Contact forces on a line: energy bounds for AAAABC with masses 2 : 1 : 2

Particles on a continuous line, at zero total momentum, have H = Σpᵢ²/2mᵢ − Σgᵢⱼ δ(xᵢ − xⱼ), with ħ = 1, masses m_A = 2, m_B = 1 and m_C = 2, and couplings g_AA = 1, g_AB = 3, g_AC = 0 and g_BC = 4. Like particles are bosons. Bound the bottom E of the spectrum of AAAABC, and test its stability.

Bounds given as decimals are rounded outwards (lower ones down, upper ones up), and decimal values of ε down. Percentages come from the printed numbers.

Pairs. If the kinetic energy is shared out as Σaᵢⱼpᵢⱼ², with pᵢⱼ conjugate to xᵢ − xⱼ, each attractive pair contributes at least −g²/4a. With μ the reduced mass, the naive a = 1/(10μ) drops the pairs' overall motion, and Hall and Post's a = (mᵢ + mⱼ)/(2μΣm) does not. Their optimized version also mixes spectators' momenta into each pᵢⱼ (particles are numbered alphabetically). Percentages are gaps to the best upper bound, relative to its size.
The attractive pairs AA, AB and BC get a = (1/10, 3/20, 3/20) and E ≥ 6 × (−5/2) + 4 × (−15) − 80/3 = −305/3 (192%), or a = (2/11, 9/44, 9/44) and E ≥ 6 × (−11/8) + 4 × (−11) − 176/9 = −2585/36 (106%). With p₁₂ = (p₁ − p₂)/2, p₁₅ = (p₁ − p₅)/2 − (7/118)(p₂ + p₃ + p₄) − (15/118)p₆ and p₅₆ = (p₅ − p₆)/2 + (3/17)(p₁ + p₂ + p₃ + p₄), the shares can be a = (0.13259, 0.37526, 0.54121), rounded down, and E ≥ −42.69 (22%).

Orderings. Cut space into the orderings of the particles, and split each contact's g into shares y and y′ for the two orderings that meet there. In one ordering, give the particles numbers u that step up by y from left to right. Completing the squares |∂ᵢΨ + 2mᵢuᵢΨ|², with Σmu shifted to 0, absorbs those shares and leaves the energy ε = −2[Σmu² − (Σmu)²/Σm], so E ≥ min ε. One choice is y = g/2. Another is Barta's, 2mᵢuᵢ = −∂ᵢ ln ψ for ψ = exp(−Σκᵢⱼ|xᵢ − xⱼ|) with κ = μg, and then ε is ψ's local energy. Mirror images are counted together.
Here κ = 1 (AA), 2 (AB), 0 (AC) and 8/3 (BC).
ordering | ε for y = g/2 | 2mu from ψ | its ε
AAAABC | −730/11 | −5, −3, −1, 1, 16/3, 8/3 | −25
AAAACB | −210/11 | −5, −3, −1, 1, −8/3, 32/3 | −203/3
AAABAC | −676/11 | −5, −3, −1, 4/3, 5, 8/3 | −53/3
AAABCA | −870/11 | −5, −3, −1, 4/3, 8/3, 5 | −53/3
AAACAB | −100/11 | −5, −3, −1, −8/3, 1, 32/3 | −203/3
AAACBA | −610/11 | −5, −3, −1, −8/3, 20/3, 5 | −39
AABAAC | −694/11 | −5, −3, −8/3, 3, 5, 8/3 | −67/3
AABACA | −564/11 | −5, −3, −8/3, 3, 8/3, 5 | −67/3
AABCAA | −830/11 | −5, −3, −8/3, 8/3, 3, 5 | −67/3
AACAAB | −102/11 | −5, −3, −8/3, −1, 1, 32/3 | −203/3
AACABA | −372/11 | −5, −3, −8/3, −1, 20/3, 5 | −39
ABAAAC | −532/11 | −5, −20/3, 1, 3, 5, 8/3 | −39
ABAACA | −438/11 | −5, −20/3, 1, 3, 8/3, 5 | −39
ACAAAB | −12 | −5, −8/3, −3, −1, 1, 32/3 | −203/3
BAAAAC | −190/11 | −32/3, −1, 1, 3, 5, 8/3 | −203/3
Halving is limited by AAABCA, where u = (0, 1/2, 1, 5/2, 9/2, 9/2) and E ≥ −2[359/4 − (47/2)²/11] = −870/11 (127%). Barta's choice is limited by AAAACB, and gives E ≥ −203/3 (94%).

Best shares. Maximizing min ε, with y + y′ ≥ g at each contact, is a convex problem, whose solution is rounded here. The last column compares its multipliers with the orderings' probabilities in the best one-term trial state, each rounded so that they add up to 1.
ordering | y | ε | probability
AAAABC | 0.5, 0.5, 0.5, 2, −0.08 | −36.75 | 0.081 / 0.102
AAAACB | 0.5, 0.5, 0.5, −0.65, 4.08 | −36.50 | 0.083 / 0.056
AAABAC | 0.5, 0.5, 1.3, 1, −0.34 | −36.45 | 0.079 / 0.097
AAABCA | 0.5, 0.5, 1.03, 0.96, 0.34 | −36.59 | 0.061 / 0.075
AAACAB | 0.5, 0.5, −0.27, 0.65, 3.55 | −36.52 | 0.060 / 0.045
AAACBA | 0.5, 0.5, −0.34, 3.04, −0.55 | −36.53 | 0.063 / 0.064
AABAAC | 0.5, 0.51, 1.7, 0.5, −0.37 | −36.55 | 0.077 / 0.089
AABACA | 0.5, 0.31, 1.97, 0, 0.37 | −36.60 | 0.059 / 0.068
AABCAA | 0.5, 0.21, 2, 0, 0.5 | −36.55 | 0.058 / 0.067
AACAAB | 0.5, 0.08, 0.27, 0.5, 3.55 | −36.67 | 0.054 / 0.042
AACABA | 0.5, 0.04, 0.34, 2.79, −0.55 | −36.77 | 0.056 / 0.058
ABAAAC | −0.32, 2.49, 0.5, 0.5, −0.38 | −36.56 | 0.077 / 0.078
ABAACA | −0.48, 2.69, 0.5, −0.04, 0.38 | −36.44 | 0.057 / 0.060
ACAAAB | 0.38, −0.08, 0.5, 0.5, 3.48 | −36.52 | 0.056 / 0.043
BAAAAC | 3.32, 0.5, 0.5, 0.5, −0.38 | −36.67 | 0.079 / 0.056
So E ≥ −36.77, and with six decimals in y, E ≥ −36.58 (4.9%, 0.1 s).

Upper bounds. The state exp(−Σ c × gap between neighbours) is continuous if each rate c depends only on the two groups that the gap separates, and an ordering then has weight Π1/c, as does its mirror image.
Barta's ψ has c = 5 (A|AAABC), 32/3 (B|AAAAC), 8/3 (C|AAAAB), 8 (AA|AABC), 35/3 (AB|AAAC), 23/3 (AC|AAAB), 8 (BC|AAAA), 9 (AAA|ABC) and 32/3 (AAB|AAC), and the weighted mean of its ε gives E ≤ −479/15. Rates (6, 8.4, 4.6, 9.6, 11, 9.4, 9, 11, 12) give −34.32, and a sum of six such terms gives −34.87 (13 s).

Result. The same method bounds the fragments, whose energies are the break-up thresholds. For the whole cluster, −36.58 ≤ E ≤ −34.87. The thresholds obey E(AAAAB) ≥ −28.04, E(AAABC) ≥ −24.59, E(AAAB) + E(AC) ≥ −16.61 and E(AABC) + E(AA) ≥ −16.23, and the rest are no lower than the last, so AAAABC is stable by at least 6.8.